Temple's bound by hand for the lowest Pᵉ level of charges −1, −1, +4 with masses 5, 1, ∞

Particles 1, 2 and 3 have charges −1, −1, +4 and masses 5, 1, ∞, and move in continuous space. With ħ = 1,
H = p₁²/10 + p₂²/2 − 4/r₁ − 4/r₂ + 1/r₁₂,
where r₁ and r₂ are measured from particle 3.
The Pᵉ sector has L = 1 and even parity. It has no s orbitals, so its continuum starts at E∞ = −10, the 2p energy of the pair (1, 3). Enclose its lowest level E₁ with a single exponential, relative to the binding energy B = E∞ − E₁.

Bounds are rounded outwards (lower ones down, upper ones up). Gaps and the final percentages come from the printed numbers.

The next level. Removing the positive term 1/r₁₂ lowers the first levels to −12 (2p2p), −98/9 (2p3p) and −10.5 (2p4p). On 2p2p and 2p3p, r₁₂ has the matrix D ≈ [1.2793, −0.43535; −0.43535, 3.1381], and by Cauchy–Schwarz 1/r₁₂ is at least the operator that is D⁻¹ on them and 0 elsewhere (Bazley's projection). Adding D⁻¹ to their energies gives [−11.17959, 0.11382; 0.11382, −10.55444], with eigenvalues −11.1997 and −10.5344. 2p4p and the higher states stay put, so, rounding down, E₂ ≥ −10.535. With no level in between, (H − E₁)(H + 10.535) ≥ 0, which is Temple's E₁ ≥ ⟨H⟩ − σ²/(−10.535 − ⟨H⟩) for a state with ⟨H⟩ < −10.535 and variance σ².

An uncorrelated function. Take φ = A exp(−10r₁ − 1.5r₂), with wⱼ = xⱼ + iyⱼ, A = w₁z₂ − z₁w₂ and θᵢ the angle at particle i:
Hφ/φ = −11.125 − 1/r₂ + 1/r₁₂.
Here ⟨1/r₂⟩ = 0.75 and ⟨1/r₁₂⟩ ≈ 0.734534, so ⟨H⟩ ≈ −11.12500 − 0.75000 + 0.73453 = −11.14047, which rounds up to −11.1404. Also ⟨1/r₁₂²⟩ ≈ 0.708562, ⟨1/r₂²⟩ = 0.75 and ⟨1/(r₂r₁₂)⟩ ≈ 0.716134. The covariances of 1/r₂ and 1/r₁₂ are
[0.187500, 0.165234; 0.165234, 0.169022].
Weighted by the coefficients in Hφ/φ, the diagonal gives 0.18750 + 0.16902 and the cross terms −0.33047, so σ² ≈ 0.02605. Subtracting 0.02605/0.6054 gives −11.1835 ≤ E₁ ≤ −11.1404.

A correlated function. Take φ = A exp(−10r₁ − 1.7r₂ + 0.1r₁₂):
Hφ/φ = −11.451 − 0.6/r₂ + 0.76/r₁₂ + 0.2 cos θ₁ + 0.17 cos θ₂.
Here ⟨1/r₂⟩ ≈ 0.80116, ⟨1/r₁₂⟩ ≈ 0.78022, ⟨cos θ₁⟩ ≈ 0.16604 and ⟨cos θ₂⟩ ≈ 0.97673, so ⟨H⟩ ≈ −11.451000 − 0.480696 + 0.592967 + 0.033208 + 0.166044 = −11.139477, which rounds up to −11.13947. The covariances of 1/r₂, 1/r₁₂, cos θ₁ and cos θ₂ are
[0.21488, 0.18535, 0.037071, −0.013910; 0.18535, 0.18865, −0.0021392, −0.012583; 0.037071, −0.0021392, 0.19536, −0.0025167; −0.013910, −0.012583, −0.0025167, 0.0023101].
Weighted by the coefficients in Hφ/φ, the diagonal gives 0.07736 + 0.10896 + 0.00781 + 0.00007 and the cross terms −0.17917, so σ² ≈ 0.01503. Subtracting 0.01503/0.60447 gives −11.1644 ≤ E₁ ≤ −11.13947.

For scale, a separate calculation with 111 Hylleraas terms gives −11.1424647 ≤ E₁ ≤ −11.1424635, whose upper end gives B ≈ 1.14. These are several choices of exp(−αr₁ − βr₂ + γr₁₂), some tuned on a coarse grid:
choice | α, β, γ | E₁ ≤ | σ² | E₁ ≥ | gap/B
hydrogenic | 10, 2, 0 | −11.0348 | 0.282 | −11.600 | 0.50
tuned for ⟨H⟩ at γ = 0 | 10, 1.5, 0 | −11.1404 | 0.02605 | −11.1835 | 0.038
tuned for Temple at γ = 0 | 10, 1.5, 0 | −11.1404 | 0.02605 | −11.1835 | 0.038
tuned for ⟨H⟩ | 10, 1.6, 0.05 | −11.14148 | 0.01635 | −11.1685 | 0.024
tuned for Temple | 10, 1.7, 0.1 | −11.13947 | 0.01503 | −11.1644 | 0.022
exact cusps | 10, 2, 5/12 | −11.1271 | 0.132 | −11.351 | 0.20

One more term, ψ = (1 + t f) A exp(−10r₁ − 1.7r₂ + 0.1r₁₂), with t chosen for the lower bound:
f | t | E₁ ≤ | σ² | E₁ ≥ | gap/B
r₁₂ | 0.021 | −11.1405 | 0.0137 | −11.1632 | 0.020
r₁r₂ cos θ₃ | 0.023 | −11.1396 | 0.0135 | −11.1620 | 0.020
r₂ | 0.045 | −11.1414 | 0.0129 | −11.1627 | 0.019
r₂² | 0.048 | −11.13919 | 0.0126 | −11.1601 | 0.018
The table leaves out f = r₁₂², (r₁ − r₂)², r₁r₂, r₁ and (r₁₂ − r₂), each of which removes under 3% of the lower bound's error. For f = r₂², in Lehmann's form, E₁ ≥ −10.535 + ‖(H + 10.535)ψ‖²/⟨ψ|H + 10.535|ψ⟩ ≈ −10.535 − (0.38042 + 2.2431t + 4.1320t²)/(0.60448 + 3.7619t + 4.8033t²), which at t = 0.048 is at least −11.1601.

Measured from −11.1424635, that function's upper bound is 0.29% of B higher and its lower bound 1.5% lower, against 75% without repulsion. Bazley's small matrix itself gives E₁ ≥ −11.200, which is 5.0% lower.